Two electrons in He₄⁶⁺, with neighbouring nuclei 0.8 bohr apart

Nuclei of charges 2, 2, 2 and 2 are fixed in order round a rectangle whose first side is 0.8 bohr and whose second is 4/3 as long. In atomic units and in the continuum, an electron has h = −∇²/2 − Σ Zₖ/rₖ. Bound the lowest level E of H = h₁ + h₂ + 1/r₁₂.

Final and intermediate bounds are rounded outwards (lower ones down, upper ones up). Gaps come from the printed bounds.

1. The united atom. Sharing the kinetic energy and the repulsion as 1/4, 1/4, 1/4, 1/4 makes H an average of ions of charge 8. Their bare ground state has ⟨r₁₂⟩ = 35/128, so Bazley's projection gives E ≥ −64 + min(128/35, 24) = −2112/35 ≥ −60.35.

2. The two lowest levels e₁ and e₂ of h. With K = (κ² − ∇²)/2, each 1/rₖ is K/κ on e^(−κrₖ) and at most K/(2κ) on its K-orthogonal complement (Coulomb Sturmians). In K's inner product their normalized overlap is S = (1 + κd)e^(−κd) at distance d. So h's nth level is at least −κ²/2 if Σ Zₖ + λₙ ≤ 2κ, where λₙ is the nth largest eigenvalue of SₖₗZₗ.
At κ = 5.13, S is at most 0.0843 (d = 0.8), 0.0273 (d = 0.8·4/3) and 0.0084 (d = 0.8·5/3), and λ₁ is at most the largest row sum:
nuclei 1, 2, 3 and 4: 2 + 2·0.0843 + 2·0.0273 + 2·0.0084 = 2.24
As 8 + 2.24 ≤ 2·5.13, e₁ ≥ −5.13²/2 ≥ −13.16.
At κ = 5.06, S, rounded up by less than 0.001, is 0.089, 0.029 and 0.010, and by interlacing λ₂ is at most the largest absolute row sum after subtracting 0.088 from every S:
nuclei 1, 2, 3 and 4: 2·0.912 + 2·0.001 + 2·0.06 + 2·0.079 = 2.104
As 8 + 2.104 ≤ 2·5.06, e₂ ≥ −12.81. Without repulsion, E ≥ −2·13.16 = −26.32.

3. Projecting on the unknown orbital. With Δ = e₂ − e₁, the dipole sum rule limits each coordinate's variance in h's ground state to 1/(2Δ), so ⟨r₁₂⟩ ≤ √(3/Δ) for two electrons in it. Bazley's bound 2e₁ + min(√(Δ/3), Δ) rises with both levels, so their lower bounds may stand in.
E ≥ −2·13.16 + min(√(0.35/3), 0.35) ≥ −25.98.

4. A trial state. Put both electrons in (1 + s)e^(−s) at the centre of charge, with s = 2.9r. Its kinetic energy is (3/14)·2.9², its self-repulsion is (5373/12544)·2.9, and its potential is 2.9·v(s), with v = 1/s − (1/s + 19/14 + 5s/7 + s²/7)e^(−2s).
Charge 8 at distance 0.8·5/6: s ≤ 1.9334 and v ≥ 0.43793.
So E ≤ (3/7)·2.9² − 5.8·(8·0.43793) + (5373/12544)·2.9 ≤ −15.47.

Result: −25.98 ≤ E ≤ −15.47. Relative to the trial state's total binding, 15.47, the gaps are 290% (united atom), 70.1% (no repulsion) and 67.9% (sum rule). A Gaussian basis gives e₁ ≈ −9.01 and e₂ ≈ −7.12 (uncertified), with which step 3 would give −17.23.